Temple's bound for H₁₃¹²⁺ as a centred truncated tetrahedron

Nucleus 1 (charge 1) is at the origin; nuclei 2–13 (charge 1) are 4 from the origin along the permutations of (3,1,1) with an even number of signs changed. They are held fixed. An electron in ℝ³, at distances r₁, …, r₁₃ from them, has H = −½Δ − 1/r₁ − … − 1/r₁₃ in atomic units. We enclose its ground energy E from a trial function's mean ⟨H⟩ and variance σ².

Bounds are rounded outwards (lower ones down, upper ones up), and gaps come from the printed numbers. Each basis's ⟨H⟩ and Eckart's numerator are rounded up, and ρ and Eckart's denominator down.

The point group Td makes the sites within {2–13} equivalent. The distances, which the sums use unrounded, are
site | to 1 | to 2–13 | others' charge/distance, summed | ⟨H⟩ in its 1s orbital
1 | – | 4 (×12) | 3.00 | −3.49
2 | 4 | 3.41 (×3), 5.91 (×4), 6.82 (×2), 7.63 (×2) | 2.36 | −2.86

The ground state has no node, so the group leaves it unchanged, and all trial functions below are invariant too. If ρ is at most the next level of that symmetry, then ⟨(H−E)(H−ρ)⟩ ≥ 0, so E ≥ ⟨H⟩ − σ²/(ρ − ⟨H⟩) once ⟨H⟩ < ρ. Birman–Schwinger with N Sturmian shells on each of the 13 sites and a bounded tail certifies these floors under the first three such levels:
N | lowest | second | third | time
2 | −12.6 | −12.6 | −10.2 | 10 ms
4 | −5.79 | −5.79 | −4.34 | 10 ms
6 | −3.85 | −3.80 | −3.19 | 20 ms
8 | −3.56 | −3.21 | −2.66 | 40 ms
12 | −3.52 | −3.07 | −2.47 | 0.2 s
19 | −3.507 | −3.043 | −2.448 | 4.9 s
So take ρ = −3.05.

As a first trial function u, add up
3e^(−0.1r₁²) + 10e^(−0.5r₁²) + 7e^(−3r₁²).
With T = −½Δ and V = T − H, normalized u has ⟨T⟩ = 0.461, ⟨V⟩ = 3.946, ‖Tu‖² = 0.783, 2⟨Tu,Vu⟩ = 4.845 and ⟨V²⟩ = 16.443. So ⟨H⟩ is in [−3.485, −3.484] and σ² = ‖Hu‖² − ⟨H⟩² ≈ 0.783 − 4.845 + 16.443 − 12.144, from unrounded integrals, is at most 0.238, which gives E ≥ −3.485 − 0.238/0.434 ≥ −4.04.

Now give each site Gaussians with exponents 0.025×2.5ʲ, j = 0–31 for s, 1–10 for p, 1–6 for d and 2–4 for f, and keep their combinations of that symmetry; the interval integrals take 23 s. Temple uses the Ritz vector, and Lehmann's bound is Temple's maximized over the basis, which grows in j or in angular momentum, whichever gives the smaller σ². The split is the percentage of σ² within 0.12 of a site, from 0.12 to 1.2, and beyond 1.2 (uncertified).
basis | size | ⟨H⟩ | σ² ≤ | split | Temple | Lehmann | its gap/(−E)
s, j≤3 | 8 | −3.456 | 0.276 | 39/52/9 | −4.14 | −3.91 | 13%
s, j≤6 | 14 | −3.500 | 0.188 | 86/12/2 | −3.92 | −3.77 | 7.7%
s, j≤10 | 22 | −3.5019 | 0.0403 | 89/4/7 | −3.592 | −3.582 | 2.3%
s, j≤15 | 32 | −3.5019 | 0.00816 | 49/19/32 | −3.520 | −3.518 | 0.46%
s, j≤20 | 42 | −3.50194 | 0.00468 | 10/33/57 | −3.5123 | −3.5083 | 0.18%
sp, j≤20 | 62 | −3.50344 | 0.00208 | 23/14/63 | −3.5081 | −3.5072 | 0.11%
spd, j≤20 | 80 | −3.50391 | 0.00107 | 45/13/42 | −3.5063 | −3.5057 | 0.051%
spdf, j≤20 | 95 | −3.504046 | 0.000409 | 95/1/4 | −3.50495 | −3.50490 | 0.024%
spdf, j≤25 | 105 | −3.504046 | 6.25×10⁻⁵ | 67/9/24 | −3.50419 | −3.50417 | 0.0035%
spdf, j≤31 | 117 | −3.5040463 | 2.69×10⁻⁵ | 22/21/57 | −3.504106 | −3.504088 | 0.0012%
In the last row Temple's bound is 2.69×10⁻⁵/0.454 ≈ 5.9×10⁻⁵ under ⟨H⟩, and beats the Sturmian floor −3.507.

Raising the top exponent from 2.3×10⁶ to 2.2×10⁸ divides σ² by 6.5 and lifts Temple's bound by 0.00076, while the unrounded ⟨H⟩ moves by less than 10⁻⁹. A missing cusp costs variance in proportion to (charge × ψ)² at the site. The best ψ has |ψ| = 0.56 at {1} and |ψ| = 0.030 at {2–13}, which, counting every site, predicts shares of 97% and 3%; within 0.12 of the sites, the row spdf, j≤20 has 96% and 4%. In the row s, j≤20, Lehmann's vector cuts Temple's error, measured from −3.5040463, 1.9-fold although only 96% of it is the wanted state; 3% is the last row's second Ritz state, at −3.04.

Leaving out some of the 117 functions moves the two unrounded bounds as follows:
left out | ⟨H⟩ rises by | Lehmann falls by
j>10 | 5.8×10⁻⁶ | 0.058
exponents up to 0.0625 | 3.9×10⁻⁷ | 2.5×10⁻⁶
p | 0.00020 | 0.00090
d | 5.2×10⁻⁵ | 0.00040
f | 0.00013 | 0.00075
those on {1} | 0.078 | 0.035
those on {2–13} | 0.0033 | 0.0033

The second level's floor from N = 6, −3.80, is under E itself and can't serve as ρ. With ρ = −3.21 from N = 8, Temple's last gap would be 9.1×10⁻⁵ in place of 5.9×10⁻⁵. Ignoring symmetry, ρ couldn't exceed the first excited level, about −3.109 (uncertified), which would widen the gap at least 1.1-fold. Lehmann's method with two levels under ρ = −2.45 gives E ≥ −3.504064. Its floor for the second level of this symmetry, with the second Ritz value, puts that level in [−3.038519, −3.038456], which is [0.465527, 0.465608] above E. By Eckart's inequality, at most (⟨H⟩ − E)/(ρ − E) ≤ 1.8×10⁻⁵/0.454 ≤ 4.0×10⁻⁵ of the last Ritz vector's squared norm lies outside the true state. Altogether −3.504064 ≤ E ≤ −3.5040463.